N-representability conditions along a potential curve: starting from 5 electrons in 6 orbitals of the radical [BeH][Ga][SiH3] with its Ga–Si bond stretched to 3.95 Å

We compare three geometries.
A. The radical BeGaH₄Si (SMILES [BeH][Ga][SiH3]), with its Ga–Si bond stretched from 2.52 to 3.95 Å. Bond lengths in Å: Be–Ga 2.31.
B. The radical BeGaH₄Si, with its Ga–Si bond stretched from 2.52 to 4.65 Å. Bond lengths in Å: Be–Ga 2.31.
C. The radical BeGaH₄Si, with its Ga–Si bond stretched from 2.52 to 5.65 Å. Bond lengths in Å: Be–Ga 2.31.

We keep 5 electrons in 6 localized ROHF/def2-SVP orbitals of the doublet, and freeze the other 48. Filled in the mean field: 1 = σ(Be–Ga), 2 = s(Ga). Half filled: 3 = sp(Si). Empty: 4 = p(Ga), 5 = p′(Ga), 6 = σ*(Be–Ga).

H = Σ h_pq E_pq + ½ Σ (pq|rs)(E_pq E_rs − δ_qr E_ps), where E_pq = a_p†a_q + b_p†b_q, and a and b annihilate up and down electrons. Our bounds are for this finite model, defined by these rounded integrals, with h_pq = h_qp, (pq|rs) = (qp|rs) = (rs|pq) and all others zero. Repulsion integrals under 15 were replaced by their mean field. All energies are in millihartree. H leaves out the nuclear repulsion and the frozen electrons' energy, which change with the geometry, so only the gaps can be compared between geometries. Each integral is given at A/B/C.
h11 = −1410/−1392/−1374, h22 = −1418/−1384/−1351, h33 = −965/−870/−771, h44 = −1163/−1141/−1116, h55 = −1166/−1139/−1110, h66 = −958/−938/−917, h12 = −136/−135/−134, h13 = 3/7/2, h16 = 81/78/77, h23 = 29/−4/−3, h25 = 19/16/0, h26 = 71/77/80, h34 = −4/−6/−3, h35 = 69/0/3, h36 = −40/−6/−3, h46 = −9/−4/−1, h56 = −20/−17/−16
(11|11) = 409/413/414, (11|22) = 243/244/245, (11|33) = 133/109/89, (11|44) = 263/264/264, (11|55) = 263/263/262, (11|66) = 347/348/348, (22|22) = 362/367/368, (22|33) = 185/145/112, (22|44) = 313/314/315, (22|55) = 312/316/316, (22|66) = 271/273/273, (33|33) = 392/415/419, (33|44) = 158/132/107, (33|55) = 175/136/106, (33|66) = 146/121/97, (44|44) = 325/324/324, (44|55) = 286/287/287, (44|66) = 267/267/266, (55|55) = 323/325/325, (55|66) = 266/267/266, (66|66) = 329/328/327
(14|14) = 16/17/17, (15|15) = 16/16/16, (16|16) = 69/69/69, (23|23) = 16/0/0, (24|24) = 61/61/61, (25|25) = 60/62/63, (26|26) = 36/37/37, (45|45) = 19/19/19, (46|46) = 15/15/15, (56|56) = 15/15/15
(11|12) = 26/22/21, (11|13) = 22/0/0, (11|16) = 23/24/25, (11|23) = −20/0/0, (11|26) = −52/−55/−56, (11|35) = −16/0/0, (11|36) = 20/0/0, (22|16) = −52/−51/−51, (22|23) = −30/−18/0, (22|26) = 18/16/15, (22|35) = −19/0/0, (33|13) = −25/0/0, (33|16) = −16/0/0, (33|23) = 42/21/0, (33|25) = −19/−16/0, (33|35) = 36/17/0, (33|36) = −17/0/0, (44|12) = 24/23/23, (44|16) = −44/−44/−43, (44|23) = −27/0/0, (44|26) = 0/0/−15, (44|35) = −18/0/0, (55|12) = 24/23/23, (55|16) = −44/−44/−44, (55|23) = −22/0/0, (55|35) = −20/0/0, (66|12) = 18/15/15, (66|13) = 15/0/0, (66|23) = −22/0/0, (66|26) = −29/−31/−32, (66|35) = −15/0/0
(12|16) = −15/−17/−17, (12|26) = −16/0/0, (14|24) = 18/18/18, (15|25) = 18/18/18

We want one set of conditions that bounds the energy E of the lowest doublet well at all three geometries. Which are needed where? The variational 2-RDM (two-electron reduced density matrix) lower bound, or bootstrap, is a semidefinite program. Its unknowns are the one- and two-body moments (expectation values), and it minimizes ⟨H⟩ under conditions that the true state meets. The moments that it finds, the minimizer, need not be those of any state. They can be taken real, and averaged over spin rotations. For an open shell, averaging over rotations makes the program smaller but the bound weaker. We start with the sum rules ⟨N⟩ = 5, ⟨E_pq N⟩ = 5⟨E_pq⟩ and ⟨S²⟩ = ¾, and with ⟨O†O⟩ ≥ 0 for every O that removes two electrons (the P condition), adds two (Q) or moves one (G). At each step we try further conditions, going on to larger ones, up to a limit, if none gains much. We shortlist them by their results, and from that list keep the cheapest that lowers the largest gap at least nine tenths as much as the best.

For orbital 1, say, α1 = a1†a1, β1 = b1†b1, α1′ = 1 − α1, n1 = E11, m1 = 2 − n1, q1 = n1 − 1, S1 is its spin, and s1 and d1 project on single and double occupation. Numbers are computed in floating point unless they are called proved. Proved bounds are rounded outwards. Unproved energies and gains can be off by 1 in their last digit, as we round them so that they add up. Working uses the printed numbers, an expectation value given without working uses the unrounded moments, and a 0 may be a small number rounded.

The upper bounds come from trial states. Their main configurations are given as the number of electrons in each orbital, with their weights rounded down.
At A, the lowest doublet eigenvector is at −4279.871, with 221000 96.5%, 201200 1.2%, 201020 1.1%, 021002 0.61%, 201002 0.09%, 220100 0.05%.
At B, the lowest doublet eigenvector is at −4181.155, with 221000 96.2%, 201200 1.3%, 201020 1.3%, 021002 0.61%, 201002 0.10%, 122000 0.07%.
At C, the lowest doublet eigenvector is at −4080.400, with 221000 96.2%, 201020 1.4%, 201200 1.3%, 021002 0.62%, 201002 0.10%, 021200 0.04%.

Step 1. P, Q and G leave gaps of 4.030, 2.266 and 1.794.

We look at A. We show a few of the moments, rounded, in units of 10⁻⁴. We mostly pick ones that differ a lot from the trial state's, or that a test below depends on.
moment | meaning | trial state | minimizer
d5 | p′(Ga) doubly occupied | 121 | 164
s3 | sp(Si) singly occupied | 9990 | 9717
n4n5 | electrons in p(Ga) times electrons in p′(Ga) | 1 | 214
S1·S3 | spin correlation of σ(Be–Ga) and sp(Si) | −1 | −150
S3·S5 | spin correlation of sp(Si) and p′(Ga) | 0 | −350
E21 | an electron from σ(Be–Ga) to s(Ga) | −47 | 199
E53 | an electron from sp(Si) to p′(Ga) | 46 | −114
Against the trial state, the minimizer changes the terms of H that move no electrons by +19.50. Among the others, it saves most on moving an electron from σ(Be–Ga) to s(Ga) (−4.77), then an electron from sp(Si) to p′(Ga) (−4.15), then an electron from s(Ga) to sp(Si) (−3.43).

To find the numbered tests, we scan thousands of simple inequalities at the minimizer, and pick a few that it breaks, favouring short ones with a large estimated gain.

(1) X = β3 + β5 − α5 takes integer values, so X(X − 1) ≥ 0.
⟨½X(X − 1)⟩ = ⟨α5 − β3α5 + β3β5 − α5β5⟩ = 290 − 249 + 16 − 164 = −107, which is impossible. The trial state gives 1.

Erdahl's T2 condition is ⟨O†O + OO†⟩ ≥ 0 for any sum O of products of a creator followed by two annihilators. The three-body terms cancel.
(2) This tests the amplitude for moving a pair from p(Ga) to p′(Ga) with the T2 operators u = a4†a3a5 and v = b5†a3b4, writing (u,v) for ⟨u†v + vu†⟩.
(u,u) = ⟨α3α4′α5 + α3′α4α5′⟩ = ⟨α4 − α3α4 + α3α5 − α4α5⟩ = 255 − 144 + 16 − 71 = 56
(v,v) = ⟨α3β4β5′ + α3′β4′β5⟩ = ⟨β5 + α3β4 − α3β5 − β4β5⟩ = 290 + 87 − 249 − 71 = 57
(u,v) = ⟨a5†b5†b4a4⟩ = 159
For O = u − v, (O,O) = 56 + 57 − 2(159) = −205, which is impossible. The trial state gives 7.

We look at B.
moment | meaning | trial state | minimizer
m1n6 | holes in σ(Be–Ga) times electrons in σ*(Be–Ga) | 265 | 402
S2·S3 | spin correlation of s(Ga) and sp(Si) | 0 | −67
S3·S5 | spin correlation of sp(Si) and p′(Ga) | 0 | −75
E21² | a pair from σ(Be–Ga) to s(Ga) | 140 | 207
E61² | a pair from σ(Be–Ga) to σ*(Be–Ga) | −1591 | −1861
Against the trial state, the minimizer changes the terms of H that move no electrons by +6.10. Among the others, it saves most on moving a pair from σ(Be–Ga) to σ*(Be–Ga) (−1.86), then an electron from σ(Be–Ga) to s(Ga) (−1.63), then a pair from s(Ga) to p′(Ga) (−1.26).

T1 is like T2, but for products of three annihilators.
(3) This tests the amplitude for moving a pair from σ(Be–Ga) to s(Ga) with the T1 operators u = a1b1a6 and v = a2b2a6.
(u,u) = ⟨α1β1α6 + α1′β1′α6′⟩ = ⟨α6 + α1′β1′ − α1′α6 − β1′α6⟩ = 104 + 108 − 101 − 101 = 10
(v,v) = ⟨α2β2α6 + α2′β2′α6′⟩ = ⟨α6 + α2′β2′ − α2′α6 − β2′α6⟩ = 104 + 326 − 45 − 44 = 341
(u,v) = ⟨a2†b2†b1a1⟩ = 104
For O = 4u − v, (O,O) = 16(10) + 341 − 8(104) = −331, which is impossible. The trial state gives 71.

We look at C.
moment | meaning | trial state | minimizer
m1m2 | holes in σ(Be–Ga) times holes in s(Ga) | 22 | 166
m1n6 | holes in σ(Be–Ga) times electrons in σ*(Be–Ga) | 270 | 390
S3·S4 | spin correlation of sp(Si) and p(Ga) | 0 | −33
E52² | a pair from s(Ga) to p′(Ga) | −2359 | −2573
E61² | a pair from σ(Be–Ga) to σ*(Be–Ga) | −1608 | −1833
Against the trial state, the minimizer changes the terms of H that move no electrons by +4.33. Among the others, it saves most on moving a pair from σ(Be–Ga) to σ*(Be–Ga) (−1.55), then a pair from s(Ga) to p′(Ga) (−1.34), then an electron from σ(Be–Ga) to s(Ga) (−1.16).

(4) This tests the amplitude for moving a pair from σ(Be–Ga) to s(Ga) with the T2 operators u = b2†b1a6, v = b2†b1a2 and w = a1†a2a6.
(u,u) = ⟨β1β2′α6 + β1′β2α6′⟩ = ⟨β1′ − β1′β2′ − β1′α6 + β2′α6⟩ = 107 − 41 − 97 + 45 = 14
(v,v) = ⟨β1α2β2′ + β1′α2′β2⟩ = ⟨β2′ + β1′α2′ − β1′β2′ − α2′β2′⟩ = 355 + 42 − 41 − 335 = 21
(w,w) = ⟨α1′α2α6 + α1α2′α6′⟩ = ⟨α2′ − α1′α2′ + α1′α6 − α2′α6⟩ = 355 − 41 + 98 − 45 = 367
(u,v) = ⟨−a6†a2β1′ + a6†a2β2′⟩ = −(−12) + 10 = 22
(u,w) = ⟨a2†b2†b1a1⟩ = 107
(v,w) = ⟨−a6†b2†b1a1⟩ = −14
For O = 4u − 2v − w, (O,O) = 16(14) + 4(21) + 367 − 16(22) − 8(107) + 4(−14) = −589, which is impossible. The trial state gives 192.

T2′ extends T2 by letting each of its two squares add its own single annihilators, on any of the same orbitals, to O. Braces limit O to some orbitals. Three sets in braces give the orbitals for each of O's three factors. Doublet or quartet limits O to that spin.
A condition's cost is its number of Lagrange multipliers: one for an equation or inequality, and r(r + 1)/2 for each spin block with r rows, which makes 2034 for P, Q and G. Its gain is the rise in the bound when we add it and solve again.
To search for good orbitals for a type of condition, we estimate the gains of many choices at one geometry, solve with up to three of the most promising, and list the best at that geometry. Other candidates may just take the orbitals of a numbered test. In all we solve with 22 conditions, and list 11.
condition | cost | gain at A | gain at B | gain at C | largest gap
(1) alone | 1 | 0.171 | 0.008 | 0.000 | 3.859
T1 on {6}{1,2}{1,2} | 11 | 0.029 | 0.247 | 0.311 | 4.001
doublet T1 on {3}{1,2,3}{3,5,6} | 78 | 0.750 | 0.046 | 0.010 | 3.280
T2′ on {1,2}†{3}{2,3} | 81 | 0.488 | 0.130 | 0.026 | 3.542
T2′ on {3,5} | 81 | 0.180 | 0.018 | 0.000 | 3.850
(2) for every choice of orbitals | 120 | 0.307 | 0.004 | 0.000 | 3.723
(3) for every choice of orbitals | 120 | 0.023 | 0.190 | 0.260 | 4.007
T2 on {1,2}†{1,2}{2,6} | 126 | 0.484 | 0.424 | 0.491 | 3.546
quartet T2 on {1,2,3,5} | 300 | 0.749 | 0.128 | 0.072 | 3.281
doublet T1 on {6}{1,2,4,5}{1,2,3,4,5} | 300 | 0.522 | 0.483 | 0.456 | 3.508
T2′ on {1,2}†{1,2,6}{1,2,6} | 321 | 0.843 | 0.760 | 0.758 | 3.187
We keep T2′ on {1,2}†{1,2,6}{1,2,6}, and the gaps become 3.187, 1.506 and 1.036.

Step 2. The largest gap is at A.
moment | meaning | trial state | minimizer
d5 | p′(Ga) doubly occupied | 121 | 165
S1·S3 | spin correlation of σ(Be–Ga) and sp(Si) | −1 | −146
S3·S5 | spin correlation of sp(Si) and p′(Ga) | 0 | −305
S4·S5 | spin correlation of p(Ga) and p′(Ga) | 0 | 41
E53 | an electron from sp(Si) to p′(Ga) | 46 | −69

(5) W = S3·S5 − S1·S5 vanishes unless p′(Ga) has an unpaired electron. If only orbital 3 has one too, W ≥ −¾, and if only 1 has, W ≥ −¼. If both have, W is 0 in the quartet and ±½√3 in the doublets. So, rounding down, W ≥ −⅞ s5.
⟨⅞ s5 + S3·S5 − S1·S5⟩ = ⅞(193) + (−305) − 60 ≈ −196, which is impossible. The trial state gives 1.8.

(6) X = β3 + α4 + β5 − β4 − α5 takes integer values, so X(X − 1) ≥ 0.
⟨½X(X − 1)⟩ = ⟨β4 + α5 + β3α4 − β3β4 − β3α5 + β3β5 − α4β4 − α4α5 + β4α5 + α4β5 − β4β5 − α5β5⟩ = 237 + 262 + 83 − 133 − 217 + 13 − 175 − 56 + 28 + 28 − 56 − 165 = −151, which is impossible. The trial state gives 6.3.

We can ask that a few orbitals have a positive reduced density matrix, with only the electron numbers and spins that the other orbitals can complete. Its higher moments are new unknowns, shared with any other condition on those orbitals.
We solve with 18 conditions, and list 10.
condition | cost | gain at A | gain at B | gain at C | largest gap
(6) alone | 1 | 0.164 | 0.002 | 0.000 | 3.023
quartet T2 on {5,6}†{1,5,6}{3,5,6} | 78 | 0.300 | 0.031 | 0.037 | 2.887
density matrix of {3,4,5} | 104 | 0.710 | 0.129 | 0.140 | 2.477
density matrix of {1,3,5} | 104 | 0.491 | 0.066 | 0.059 | 2.696
doublet T1 on {1,2}{3,5}{3,6} | 105 | 0.305 | 0.010 | 0.000 | 2.882
(5) for every choice of orbitals | 120 | 0.260 | 0.014 | 0.000 | 2.927
T2′ on {1,2}†{3}{3,4,5} | 220 | 0.000 | 0.061 | 0.145 | 3.187
T2′ on {1,2,4}†{3}{2,3,4} | 297 | 0.568 | 0.305 | 0.138 | 2.619
quartet T2 on {1,2,3,5} | 300 | 0.578 | 0.052 | 0.002 | 2.609
doublet T1 on {3,6}{1,2,5}{1,2,3,5} | 378 | 0.805 | 0.271 | 0.254 | 2.382
We keep doublet T1 on {3,6}{1,2,5}{1,2,3,5}, and the gaps become 2.382, 1.235 and 0.782.

Step 3. The largest gap is at A.
moment | meaning | trial state | minimizer
d5 | p′(Ga) doubly occupied | 121 | 146
s3 | sp(Si) singly occupied | 9990 | 9820
S1·S4 | spin correlation of σ(Be–Ga) and p(Ga) | 0 | 58
S3·S5 | spin correlation of sp(Si) and p′(Ga) | 0 | −230
E21 | an electron from σ(Be–Ga) to s(Ga) | −47 | 100

(7) Let T = S3 + S5 + S6, the spin of sp(Si), p′(Ga) and σ*(Be–Ga), and X = s3 − s5 − s6. If just 3 is singly occupied, X = 1 and a spin is left over, so T² ≥ ¾. Otherwise X ≤ 0. So T² ≥ ¾X.
⟨T² − ¾X⟩ = ⟨(3/2) s5 + (3/2) s6 + 2 S3·S5 + 2 S3·S6 + 2 S5·S6⟩ = (3/2)(167) + (3/2)(5) + 2(−230) + 2(−16) + 2(11) = −212, which is impossible. The trial state gives 4.4.

(8) The spin of σ(Be–Ga) can couple to p(Ga) only while that holds one electron, and S1·S4 is −¾ in a singlet and ¼ in a triplet. So S1·S4 ≤ ¼ s4.
⟨¼ s4 − S1·S4⟩ = ¼(100) − 58 = −33, which is impossible. The trial state gives 2.1.

We solve with 19 conditions, and list 10.
condition | cost | gain at A | gain at B | gain at C | largest gap
(7) alone | 1 | 0.107 | 0.007 | 0.000 | 2.275
density matrix of {1,4} | 15 | 0.065 | 0.010 | 0.014 | 2.317
(8) for every choice of orbitals | 30 | 0.092 | 0.023 | 0.020 | 2.290
quartet T2 on {3,5,6} | 45 | 0.218 | 0.013 | 0.005 | 2.164
T2′ on {3,5} | 81 | 0.119 | 0.015 | 0.000 | 2.263
T2′ on {2,3} | 81 | 0.015 | 0.133 | 0.009 | 2.367
density matrix of {2,3,5} | 104 | 0.683 | 0.237 | 0.015 | 1.699
density matrix of {3,5,6} | 104 | 0.288 | 0.039 | 0.009 | 2.094
quartet T2 on {2,6}†{1,4,5,6}{2,4,5,6} | 210 | 0.059 | 0.049 | 0.073 | 2.323
doublet T1 on {2,4}{2,3,6}{1,2,3,4} | 378 | 0.222 | 0.102 | 0.045 | 2.160
We keep the density matrix of {2,3,5}, and the gaps become 1.699, 0.998 and 0.767.

Step 4. The largest gap is at A.
moment | meaning | trial state | minimizer
s3 | sp(Si) singly occupied | 9990 | 9875
S3·S5 | spin correlation of sp(Si) and p′(Ga) | 0 | −92
S3·S6 | spin correlation of sp(Si) and σ*(Be–Ga) | 0 | −35
E21 | an electron from σ(Be–Ga) to s(Ga) | −47 | 61
E35E63 | electrons from p′(Ga) to sp(Si) and from sp(Si) to σ*(Be–Ga) | −7 | −150

(9) This tests the amplitude for moving an electron from p′(Ga) to σ*(Be–Ga) with the T2 operators u = b6†a3a6, v = b5†a3a6 and w = b6†a3a5.
(u,u) = ⟨α3α6β6′ + α3′α6′β6⟩ = ⟨β6 + α3α6 − α3β6 − α6β6⟩ = 94 + 31 − 54 − 91 = −20, which is already impossible
(v,v) = ⟨α3β5′α6 + α3′β5α6′⟩ = ⟨β5 − α3β5 + α3α6 − β5α6⟩ = 204 − 128 + 31 − 16 = 91
(w,w) = ⟨α3α5β6′ + α3′α5′β6⟩ = ⟨β6 + α3α5 − α3β6 − α5β6⟩ = 94 + 66 − 54 − 16 = 90
(u,v) = ⟨b6†b5 − b6†b5α3 − b6†b5α6⟩ = 17 − (−13) − 6 = 24
(u,w) = ⟨a6†a5α3 − a6†a5β6⟩ = 31 − 6 = 25
(v,w) = ⟨−a6†b6†b5a5⟩ = −62
For O = 3u − v − w, (O,O) = 9(−20) + 91 + 90 − 6(24) − 6(25) + 2(−62) = −417, which is impossible. The trial state gives 114.

(10) The spin of σ*(Be–Ga) can't pair fully with s(Ga) and sp(Si) at once. They have spin j ≤ 1, and its product with a spin ½ is at least −(j + 1)/2. So S6·(S2 + S3) ≥ −s6.
⟨s6 + S2·S6 + S3·S6⟩ = 7 + (−3) + (−35) = −31, which is impossible. The trial state gives 1.3.

We solve with 18 conditions, and list 9.
condition | cost | gain at A | gain at B | gain at C | largest gap
(10) alone | 1 | 0.045 | 0.000 | 0.000 | 1.654
T2 on {5,6}†{3}{5,6} | 46 | 0.084 | 0.000 | 0.000 | 1.615
doublet T1 on {4}{3,5}{1,2,4} | 55 | 0.124 | 0.002 | 0.000 | 1.575
(10) for every choice of orbitals | 60 | 0.045 | 0.000 | 0.000 | 1.654
density matrix of {1,2,6} | 104 | 0.605 | 0.436 | 0.412 | 1.094
density matrix of {3,5,6} | 104 | 0.168 | 0.011 | 0.010 | 1.531
doublet T1 on {1,2,3,6} | 210 | 0.218 | 0.111 | 0.074 | 1.481
quartet T2 on {1,2,3,6} | 300 | 0.210 | 0.160 | 0.104 | 1.489
T2′ on {4,6}†{1,3}{4,6} | 336 | 0.105 | 0.022 | 0.012 | 1.594
We keep the density matrix of {1,2,6}, and the gaps become 1.094, 0.562 and 0.355.

Step 5. The largest gap is at A.
moment | meaning | trial state | minimizer
s3 | sp(Si) singly occupied | 9990 | 9928
S3·S5 | spin correlation of sp(Si) and p′(Ga) | 0 | −37
E21 | an electron from σ(Be–Ga) to s(Ga) | −47 | −5
E31 | an electron from σ(Be–Ga) to sp(Si) | 2 | −76
E21q3 | an electron from σ(Be–Ga) to s(Ga), times excess electrons in sp(Si) | 0 | 56

(11) This tests the amplitude for moving an electron from σ(Be–Ga) to sp(Si) with the T2 operators u = b1†a3b3, v = b1†a1b3 and w = b2†a3b3.
(u,u) = ⟨β1′α3β3 + β1α3′β3′⟩ = ⟨1 − β1′ − α3 − β3 + β1′α3 + β1′β3 + α3β3⟩ = 20
(v,v) = ⟨α1β1′β3 + α1′β1β3′⟩ = ⟨α1′ − α1′β1′ − α1′β3 + β1′β3⟩ = 57
(w,w) = ⟨β2′α3β3 + β2α3′β3′⟩ = ⟨1 − β2′ − α3 − β3 + β2′α3 + β2′β3 + α3β3⟩ = 43
(u,v) = ⟨−a3†a1 + a3†a1β1′ + a3†a1β3⟩ = 45
(u,w) = ⟨b2†b1 − b2†b1α3 − b2†b1β3⟩ = −28
(v,w) = ⟨−a3†b1†b2a1⟩ = −6
For O = 3u − 2v + w, (O,O) = 9(20) + 4(57) + 43 − 12(45) + 6(−28) − 4(−6) = −233, which is impossible. The trial state gives 111.

We solve with 38 conditions, and list 12. From a long list like this one we also drop some at random, but never the best of all at that geometry.
condition | cost | gain at A | gain at B | gain at C | largest gap
density matrix of {1,2,3} | 104 | 0.299 | 0.103 | 0.039 | 0.795
(11) for every choice of orbitals | 120 | 0.041 | 0.000 | 0.001 | 1.053
doublet T1 on {3,4}{1,3,6}{1,3,6} | 120 | 0.009 | 0.037 | 0.033 | 1.085
T2′ on {1,2,4}†{3}{1,3,4} | 297 | 0.138 | 0.066 | 0.041 | 0.956
T2′ on {1,2}†{3}{3,4,5,6} | 372 | 0.031 | 0.052 | 0.054 | 1.063
T2′ on {1,2,3} | 606 | 0.150 | 0.041 | 0.030 | 0.944
T1 on {1,2,3,5,6} | 875 | 0.145 | 0.042 | 0.034 | 0.949
T2′ on {1,2,4,5,6}†{3}{1,2,3,4,5} | 1863 | 0.306 | 0.132 | 0.068 | 0.788
all of T1 | 2695 | 0.358 | 0.255 | 0.211 | 0.736
T2′ on {1,2,3,4} | 2928 | 0.314 | 0.123 | 0.048 | 0.780
T2′ on {1,2,3,4,5,6}†{3}{1,2,3,4,5,6} | 3546 | 0.372 | 0.194 | 0.091 | 0.722
T2 on {1,2,3,4,5}†{1,3,4}{2,3,5} | 4475 | 0.337 | 0.145 | 0.064 | 0.757
We keep all of T1, and the gaps become 0.736, 0.307 and 0.144.

Step 6. The largest gap is at A.
moment | meaning | trial state | minimizer
S1·S3 | spin correlation of σ(Be–Ga) and sp(Si) | −1 | −26
S3·S5 | spin correlation of sp(Si) and p′(Ga) | 0 | −26
E21 | an electron from σ(Be–Ga) to s(Ga) | −47 | −16
E32 | an electron from s(Ga) to sp(Si) | −11 | −57
E31E23 | electrons from σ(Be–Ga) to sp(Si) and from sp(Si) to s(Ga) | 20 | −125

(12) This tests the amplitude for moving an electron from σ(Be–Ga) to s(Ga) with the T2 operators u = b1†a1a3, v = b1†a2a3 and w = b2†a1a3.
(u,u) = ⟨α1β1′α3 + α1′β1α3′⟩ = ⟨α1′ − α1′β1′ − α1′α3 + β1′α3⟩ = 6
(v,v) = ⟨β1′α2α3 + β1α2′α3′⟩ = ⟨α2′ − β1′α2′ + β1′α3 − α2′α3⟩ = 158
(w,w) = ⟨α1β2′α3 + α1′β2α3′⟩ = ⟨α1′ − α1′β2′ − α1′α3 + β2′α3⟩ = 168
(u,v) = ⟨−a2†a1 + a2†a1β1′ + a2†a1α3⟩ = 36
(u,w) = ⟨b2†b1α1′ − b2†b1α3⟩ = 20
(v,w) = ⟨−a2†b2†b1a1⟩ = −72
For O = 4u − v − w, (O,O) = 16(6) + 158 + 168 − 8(36) − 8(20) + 2(−72) = −170, which is impossible. The trial state gives 26.8.

We solve with 11 conditions, and list 7.
condition | cost | gain at A | gain at B | gain at C | largest gap
(12) alone | 1 | 0.009 | 0.000 | 0.000 | 0.727
(12) with any coefficients | 6 | 0.011 | 0.000 | 0.000 | 0.725
density matrix of {1,2,3,4} | 846 | 0.324 | 0.085 | 0.022 | 0.412
quartet T2 on {1,2,5,6}†{1,3,4,5,6}{2,3,4,5,6} | 1830 | 0.066 | 0.069 | 0.032 | 0.670
T2′ on {1,2,3,4} | 2928 | 0.140 | 0.040 | 0.002 | 0.596
T2′ on {1,2,3,4,5}†{1,3}{2,3,4,5} | 4285 | 0.162 | 0.068 | 0.005 | 0.574
T2′ on {1,2,3,4,5}†{2,3}{1,2,3,4,5} | 4725 | 0.182 | 0.072 | 0.006 | 0.554
We keep the density matrix of {1,2,3,4}, and the gaps become 0.412, 0.222 and 0.122.

The non-parallelity error, the largest gap less the smallest, has gone from 2.236 to 0.290. For comparison, P, Q and G would leave 1.892, 1.052 and 0.770 with all of T1 at a cost of 2695, or 0.046, 0.011 and 0.006 with all of T2′ at a cost of 30201.

For the member of the multiplet with Sz = S, which S₊ annihilates, instead of the average over rotations, P, Q and G alone would cost 5772 and leave an energy gap of 1.672 at A, 1.613 at B and 1.654 at C.

For the conditions that we kept, the Lagrange multipliers write H as a constant plus terms with nonnegative expectation values (a sum-of-squares certificate, too long to print). Rounding them and the trial states, checking in exact arithmetic and rounding the result outwards proves −4280.284 ≤ E(A) ≤ −4279.871, −4181.377 ≤ E(B) ≤ −4181.154 and −4080.523 ≤ E(C) ≤ −4080.399.
Evaluating the certificate in the trial state shows where the remaining gap at A is, rounded so as to add up: 0.036 in P, 0.125 in Q, 0.089 in G, 0.027 in the density matrix of {2,3,5}, 0.029 in the density matrix of {1,2,6}, 0.077 in all of T1 and 0.029 in the density matrix of {1,2,3,4}. The other conditions have under 0.001 each.